Stark shift of thiazole-2-carbaldehyde at 3 kV/cm

Treat thiazole-2-carbaldehyde (SMILES O=Cc1nccs1), with the dihedral S–C–C–O near 0°, as a rigid rotor with principal axes a, b and c, ignoring nuclear spin and any torsion or inversion (whose tunnelling can average away a component of a real dipole). Its calculated dipole (B3LYP/def2-SVPD) is 3.39 D along the a axis and 0.1 D along the b axis. With no angular momentum about the field, a state is a function of the field's direction n = (x, y, z) in the frame (a, b, c). In GHz, with its rounded rotational constants, a coupling of 0.5034 per D·kV/cm and L = −i n×∇ on the unit sphere,

H = 5.08 L_x² + 1.95 L_y² + 1.41 L_z² − 5.12x − 0.15y.

Bound its lowest eigenvalue E, and how well 3 kV/cm orients the dipole. All claims are about this model, not about experiment.

Bounds, including derived ones and any figure marked "at least", are rounded outwards (lower ones down, upper ones up), and the field term's minimum is rounded down. Gaps and percentages come from the printed bounds.

The field term alone gives E ≥ −5.12220. To use the kinetic energy, take Barta's bound E ≥ min Hψ/ψ with ψ = exp(k·n). The linear part of this local energy is (3.36k_x − 5.12)x + (6.49k_y − 0.15)y, when k_z = 0, and the rest is −5.08(n×k)_x² − 1.95(n×k)_y² − 1.41(n×k)_z². Cancelling the linear part, with k ≈ (1.52, 0.0231, 0), proves E ≥ −4.54. The better choice k = (0.9, 0.02, 0) has

Hψ/ψ ≈ −2.096x − 0.0202y − 0.0006x² + 0.0508xy − 1.1421y² − 1.5815z².

Add 1.582(x² + y² + z² − 1), which is zero, and complete the squares:

1.581(x + 0.01605y − 0.6627)² + 0.4395(y + 0.01529)² + 0.000468z² − 2.2766.

Done in exact fractions, this gives E ≥ −2.277.

From above, k = (1.13, 0.02, 0) has |⟨n⟩| = coth 2|k| − 1/(2|k|) = 0.579593, with |k| = 1.13018, and energy (0.579593/1.13018)(1.68·1.13² + 3.245·0.02² − 5.12·1.13 − 0.15·0.02). Hence E ≤ −1.867.

For a convergent ladder, keep the spherical harmonics up to J, and within the rest replace the field term by its minimum, about −5.12220. That lowers H and leaves only shell J + 1 coupled; higher shells lie above 1.41(J + 2)(J + 3) − 5.12220. At J = 0 the coupled levels solve E = −5.12²/[3(−1.762 − E)] − 0.15²/[3(1.368 − E)], the rest of shell 1 lies at 1.908, and the bound is the least of all these.

J | lower | Ritz (upper) | gap/|E| | time
0 | −4.0 | 0 | 212% | 4 ms
1 | −2.01 | −1.72 | 15% | 4 ms
2 | −1.8850 | −1.8790 | 0.32% | 6 ms
3 | −1.883561 | −1.883513 | 0.0025% | 5 ms
4 | −1.8835536 | −1.8835533 | 1.6×10⁻⁵% | 6 ms

So the exponentials miss E by 21% from below and 0.88% from above, and the ladder passes them at J = 1 and J = 2. Second-order perturbation theory, −(5.12²/3.36 + 0.15²/6.49)/3 = −2.602, is too low by at least 0.71. Harmonic libration about the field, with quanta 3.801 and 4.473, gives half their sum less 5.12220, or −0.985, too high by at least 0.89. Taken alone, the dipole along a gives [−1.8828, −1.8827] and the dipole along b gives [−0.0011555, −0.0011554]; their sum is too low by at least 0.00030.

E is concave in the field, and its slope against the relative field is −√(5.12² + 0.15²)⟨cos⟩, for the angle between dipole and field. At 2.97 and 3.03 kV/cm it is at least −1.8537 and −1.91353, against at most −1.88355 midway. So (−1.8537 + 1.88355)/0.01 ≤ √(5.12² + 0.15²)⟨cos⟩ ≤ (−1.88355 + 1.91353)/0.01, and for thiazole-2-carbaldehyde ⟨cos⟩ lies in [0.5827, 0.5853]. The last Ritz state has ⟨n⟩ = (0.584, 0.01, 0), uncertified, for a dipole along (1, 0.029, 0). The next eigenvalue of this H, 3.36 above E without a field, lies in [4.167310, 4.167316] by the last row's matrices, which is 6.05086 to 6.05087 above it.

Gaps and ratios use the printed bounds unless stated. Intermediate decimals and uncertified values are each rounded from full precision, but the libration estimate uses the printed ones. The comparisons with E use the table's best bounds, which are tighter than the worked exponentials'.